Barta's bound for the XY model on an 18-site fragment of the face-centred cubic lattice

For 18 spins 1/2, H = Σ (−SᵢˣSⱼˣ − SᵢʸSⱼʸ) over 33 bonds: 1–2, 1–3, 1–5, 2–4, 2–5, 3–8, 3–10, 4–9, 4–12, 5–10, 5–12, 5–13, 5–14, 6–11, 6–13, 7–14, 7–15, 8–9, 8–10, 9–12, 10–12, 10–13, 10–16, 11–13, 12–14, 12–16, 13–14, 13–16, 14–15, 14–16, 16–17, 16–18, 17–18. Bound the lowest energy E with total Sᶻ = 0, and the step from E to the lowest energy with Sᶻ = 1.

Bounds are rounded outwards (lower ones down, upper ones up) unless marked “about”, and the stars' minima are rounded down. Errors and the step's range come from the printed bounds.

Every exchange element is −1/2, though the graph has odd loops, so E ≥ min Hψ/ψ for any ψ > 0 on the 48,620 configurations with 9 spins down. If a counts antiparallel bonds, ψ = 1 has Hψ/ψ = −0.5a. As a is at most 23 and averages 33×2×9×9/(18×17) = 297/17, −11.5 ≤ E ≤ −8.735.

Take ψ = tᵃ with t = 1.08. Exchanging an antiparallel bond's spins adds −½t^(the change in a) to the diagonal energy. The worst configuration at each a:
a | configurations | down spins of the worst | Hψ/ψ
23 | 792 | {1,4…8,12,13,17} | −½(9 + t⁻¹ + 10t⁻² + 2t⁻³ + t⁻⁴) ≥ −10.412
22 | 1440 | {1,2,3,6,7,9,12,13,16} | −½(t + 6 + 2t⁻¹ + 12t⁻² + t⁻³) ≥ −10.007
21 | 3452 | {1,4…8,10,13,17} | −½(6t² + 7 + 3t⁻¹ + 4t⁻² + t⁻⁴) ≥ −10.471
20 | 5166 | {3…7,10,12,13,17} | −½(t³ + t² + 3t + 13 + 2t⁻²) ≥ −10.191
19 | 6384 | {2,4…8,10,13,17} | −½(7t² + 3t + 9) ≥ −10.203
18 | 7598 | {1,2,5…9,13,17} | −½(t⁴ + t³ + 6t² + t + 8 + t⁻²) ≥ −9.778
17 | 7056 | {1,2,5,6,7,8,10,13,17} | −½(t⁶ + 3t⁴ + 4t² + 7 + t⁻¹ + t⁻²) ≥ −9.559
16 | 6126 | {3,4,6,7,10,12,13,14,16} | −½(2t⁴ + 2t³ + 8t² + 4) ≥ −9.286
15 | 4528 | {1,2,3,5,6,7,10,13,17} | −½(t⁶ + 3t⁴ + 4t² + t + 6) ≥ −8.707
14 | 2838 | {3,4,5,6,10,12,13,14,16} | −½(2t⁵ + 5t⁴ + 2t³ + 5) ≥ −8.631
13 | 1812 | {1,5,6,7,10,12,13,14,16} | −½(4t⁵ + 4t⁴ + t³ + 4) ≥ −8.290
12 | 910 | {1,3,5,6,10,12,13,14,16} | −½(4t⁵ + 5t⁴ + 2t² + 1) ≥ −8.007
11 | 396 | {1,2,3,5,10,12,13,14,16} | −½(2t⁵ + 6t⁴ + t³ + 2t²) ≥ −7.348
10 | 114 | {1,2,3,4,6,7,8,9,11} | −½(6t⁵ + 3t⁴ + 1) ≥ −6.949
8 | 6 | {1,2,3,5,6,8,10,11,13} | −½(6t⁶ + 2t⁴) ≥ −6.122
6 | 2 | {1…5,8,9,10,12} | −½(6t⁶) ≥ −4.761
So E ≥ −10.471. Raising t worsens the row a = 21, and lowering it a = 23. Numerically, those values of a hold 21% and 8.7% of the true state's weight.

For comparison, a star of d bonds with Sᶻ = m has its lowest level at −Δ/4 − ½√((d+1)²/4 + (Δ² − 1)m²) if |m| ≤ (d − 1)/2, where Δ = 0 is the zz coupling. Its polarized states, at Δd/4, lie higher. H is half the sum of the stars of 2, 3 and 6 bonds around every site, with the minima −½√(1.5² − 1×0.5²), −4/4 and −½√(3.5² − 1×0.5²), so E ≥ ½(−6×0.708 − 6×1 − 6×1.733) = −10.323.

The eigenvector certifies −9.39847 ≤ E ≤ −9.39846. Barta's and Rayleigh's bounds, each optimized, with parameters counted after symmetry and errors relative to that upper end:
  tᵃ (1 parameter, 0.1 s): −10.468 (11%) and −9.190 (2.2%)
  a factor per bond (8 parameters, 0.2 s): −9.890 (5.2%) and −9.371 (0.29%)
  + pairs at distance 2 (16 parameters, 0.4 s): −9.553 (1.6%) and −9.3934 (0.054%)
  + all pairs (19 parameters, 0.3 s): −9.537 (1.5%) and −9.39751 (0.010%)
Rayleigh's best t is about 1.156, and at its unrounded value Barta's bound is about −10.9.

With 8 spins down, such functions give [−9.434, −9.283]. So by them alone the step lies between −9.434 + 9.39751 = −0.03649 and −9.283 + 9.537 = 0.254, which doesn't even show its sign. That sector's eigenvector certifies [−9.28413, −9.28412], and the two eigenvectors narrow the difference to [0.11433, 0.11435].